Lower bounds from spin-reflection positivity for a 10-site piece of the triangular lattice in the attractive Hubbard model

The sites, with one orbital each, lie on a triangular grid:

   1
 2   3   4   5
   6   7   8   9
            10

The 17 nearest-neighbour bonds are 1–2–3–4–5, 6–7–8–9–10, 1–3, 2–6, 3–6, 3–7, 4–7, 4–8, 5–8, 5–9 and 8–10. The Hamiltonian is H = −t Σ hᵢⱼ + U Σ nᵢ↑nᵢ↓, where hᵢⱼ = Σσ (c†ᵢσ cⱼσ + h.c.) hops along a bond. Here t = −1 and U = −1, so energies are in units of |t|.

E(N) is the lowest energy of this finite lattice model with N electrons. We certify E(10) and its even neighbours.

Bounds are rounded outwards (lower ones down, upper ones up), unless marked ≈. Differences and percentages come from the printed numbers, and errors marked < are rounded up.

Every multiplet of 10 electrons has a state with five of each spin. Its amplitudes form a 252×252 matrix W, indexed by the up and down occupations a and b. H acts as L(W) = TW + WT + D∘W, where T is the one-body operator for five spinless fermions, ∘ multiplies entries and D(a, b) = −a·b. So D is minus a Gram matrix.

Replacing a Hermitian W by |W| can't raise that term and changes no other, so some lowest state has W₀ ⪰ 0 (Lieb). If W ≻ 0 and L(W) ⪰ eW, then E(10) tr(W₀W) = tr(W₀L(W)) ≥ e tr(W₀W). This matrix form of Barta's bound needs only 252×252 factorizations for 63,504 amplitudes. The one-electron levels are −2 (twice), −1.518, −1 (twice), −0.178, 0.382, 1, 2.618 and 3.696. W = 1 has L(W) = 2T − 5, so the lowest five give e ≈ 2×(−7.518) − 5 = −20.036. The best determinant found gives −17.68779 and a converged Lanczos vector −17.81174. Errors below are measured from the latter, as shares of the correlation energy between the two, 0.12395.

The matrix exp(−βT) is a number-projected BCS state, and multiplying its entries by exp(−gD), a Gutzwiller factor, keeps it positive. With tr W² = 1 and δ = 10⁻⁷ added to the diagonal, the largest e and the Rayleigh quotient bracket E(10) (a dash is below −100):

β | g = 0 | g = 0.05 | g = 0.1 | g = 0.2 | g = 0.3
0.3 | [−18.68, −13.3] | [−18.72, −13.1] | [−18.76, −12.8] | [−18.9, −12.3] | [−19.0, −11.8]
0.5 | [−18.31, −15.4] | [−18.34, −15.2] | [−18.38, −15.1] | [−18.46, −14.7] | [−18.54, −14.2]
0.7 | [−25.3, −16.4] | [−18.15, −16.3] | [−18.17, −16.2] | [−18.25, −15.9] | [−18.33, −15.5]
1.5 | [–, −17.50] | [−39, −17.53] | [−20.3, −17.54] | [−17.96, −17.47] | [−18.05, −17.31]
3 | [–, −17.66] | [−53, −17.729] | [−36, −17.767] | [−33, −17.770] | [−31, −17.67]
10 | [–, −17.66] | [–, −17.724] | [–, −17.764] | [–, −17.776] | [–, −17.69]

The best lower bound here, at β = 1.5 and g = 0.2, errs by 120%, and the best upper bound, at β = 10 and g = 0.2, by 29%. The latter state's own lower bound is worse than that of W = 1. Lanczos vectors grown from W = 1 needn't be positive, so δ is tuned for their lower bounds.

steps | least eigenvalue of W | δ | E(10) ≥ | error | E(10) ≤ | error
4 | −0.05 | 0.1 | −18.71 | 725% | −15.245 | >1000%
8 | −0.02 | 0.1 | −18.08 | 216% | −17.499 | 252%
12 | −0.01 | 0.1 | −18.04 | 184% | −17.798 | 11%
16 | −6×10⁻⁴ | 0.003 | −18.14 | 265% | −17.81136 | 0.31%
24 | −9×10⁻⁶ | 10⁻⁴ | −17.8183 | 5.3% | −17.81174 | <0.009%

After 71 Lanczos steps, W's eigenvalues begin 0.985, 0.083, 0.081, 0.063 and 0.056. With δ = 10⁻⁷ it proves −17.81175 ≤ E(10) ≤ −17.81174, in 0.2 s. Other sectors go the same way.

N | size of W | free electrons | E(N) ≥ | E(N) ≤ | E(N) − E(N − 2)
4 | 45 | −8.000 | −8.6427 | −8.6426 | –
6 | 120 | −11.036 | −12.1284 | −12.1283 | [−3.4858, −3.4856]
8 | 210 | −13.036 | −15.0316 | −15.0315 | [−2.9033, −2.9031]
10 | 252 | −15.036 | −17.8118 | −17.8117 | [−2.7803, −2.7801]
12 | 210 | −15.392 | −19.1687 | −19.1686 | [−1.3570, −1.3568]
14 | 120 | −14.628 | −19.6684 | −19.6683 | [−0.4998, −0.4996]

So at N = 10 the next pair costs 1.4231 to 1.4235 more than the last, against 1.644 for free electrons.